Bounds along a uniform stretch of He₂H³⁺ (isosceles triangle with apex angle 90°)

Two electrons move in the continuum around fixed nuclei: He(1) and H are each a distance R from He(2), at an angle of 90°. In atomic units Ĥ = h₁ + h₂ + 1/r₁₂ + 7.4142…/R, with h = −∇²/2 − 2/r_He(1) − 2/r_He(2) − 1/r_H, and the last term of Ĥ is the Coulomb energy among the centres. The point group is Cs, with He(1) at (0.63, 0, 0)R, He(2) at (−0.32, −0.32, 0)R and H at (−0.63, 0.63, 0)R. Enclose the lowest singlet and triplet at R = 0.8, 1.25 and 2.5, and the two-electron levels between those sizes.

Bounds are rounded outwards (lower ones down, upper ones up), with a²L rounded down and the tangents' coefficients up. Gaps come from the printed numbers.

Certified lower bounds on the lowest few levels of h are:

R | 1a′ | 2a′ | 3a′ | 1a″
0.8 | −5.999 | −3.507 | −2.864 | −2.534
1.25 | −4.707 | −3.443 | −2.579 | −2.200
2.5 | −3.2626 | −3.0392 | −1.9083 | −1.6178

The electrons' repulsion is positive, so filling those levels gives a lower bound, called bare. Bazley's bound restores part of the repulsion, by the Cauchy–Schwarz inequality 1/r₁₂ ≥ (Q r₁₂ Q)⁻¹ on a set Q of orbital pairs. Correlated Gaussians give the upper bound. If that lies below Bazley's bound ρ on the next level of the same symmetry (or a later one, if several are treated together), their residual, weighted by the inverse kinetic energy, gives a third lower bound (Temple and Lehmann). The lowest singlet has no node and so is totally symmetric, while for other spins the lower bounds are taken over every symmetry and Gaussians are tried in the likeliest. The leading configurations' weights are uncertified. These first tables omit the Coulomb energy among the centres, and give in brackets the gap to the upper bound as a share of the trial function's mean electron repulsion W.

R | lowest singlet found | W | bare | Bazley | ρ | best enclosure
0.8 | ¹A′ (1a′)² 98% | 1.303 | −11.998 | −10.675 (5.7%) | −8.303 | [−10.6009179, −10.6008772] (0.0031%)
1.25 | ¹A′ (1a′)² 97% | 0.986 | −9.414 | −8.385 (5.3%) | −7.031 | [−8.3324803, −8.3324145] (0.0067%)
2.5 | ¹A′ (1a′)² 60%, 1a′ 2a′ 20% | 0.453 | −6.5252 | −5.9411 (2.1%) | −5.36 | [−5.9314840, −5.9314198] (0.014%)

R | lowest triplet found | W | bare | Bazley | ρ | best enclosure
0.8 | ³A′ 1a′ 2a′ 99% | 0.835 | −9.506 | −8.655 (1.9%) | −8.083 | [−8.639800, −8.639392] (0.049%)
1.25 | ³A′ 1a′ 2a′ 99% | 0.688 | −8.150 | −7.453 (2.1%) | −6.661 | [−7.438951, −7.438821] (0.019%)
2.5 | ³A′ 1a′ 2a′ over 99% | 0.407 | −6.3018 | −5.8895 (1.4%) | −4.767 | [−5.8839293, −5.8839134] (0.0039%)

R | triplet − singlet with Bazley's bounds | with the best
0.8 | [1.9458772, 2.035608] | [1.9610772, 1.9615259]
1.25 | [0.8794145, 0.946179] | [0.8934635, 0.8936593]
2.5 | [0.0419198, 0.0571866] | [0.0474905, 0.0475706]

Scaling lengths by R turns R²Ĥ into a kinetic energy plus R times a fixed potential, so for the total energy R²E is concave. At each size a, adding the centres' unrounded energy gives totals L ≤ E ≤ U. Chords of a²L bound R²E from below, and the trial function, of kinetic energy T, gives the tangent a²T + a(U − T)R from above. U is raised by 0.0001, which covers the rounding of T for R ≥ a/2.

a | singlet [L, U] | T | a²L | tangent | halfway to the next size
0.8 | [−1.3332, −1.3330] | 5.1043 | −0.8533 | 3.2668 − 5.1498R | E(1.025) ∈ [−2.20, −1.92]
1.25 | [−2.4012, −2.4009] | 3.7482 | −3.7519 | 5.8566 − 7.6863R | E(1.875) ∈ [−3.17, −2.43]
2.5 | [−2.9658, −2.9656] | 3.7447 | −18.5363 | 23.4044 − 16.7757R | —

a | triplet [L, U] | T | a²L | tangent | halfway to the next size
0.8 | [0.6279, 0.6285] | 5.8472 | 0.4018 | 3.7423 − 4.1749R | E(1.025) ∈ [−0.93, −0.53]
1.25 | [−1.5076, −1.5073] | 4.8769 | −2.3557 | 7.6202 − 7.9802R | E(1.875) ∈ [−2.93, −2.09]
2.5 | [−2.9183, −2.9181] | 4.0496 | −18.2394 | 25.3100 − 17.4192R | —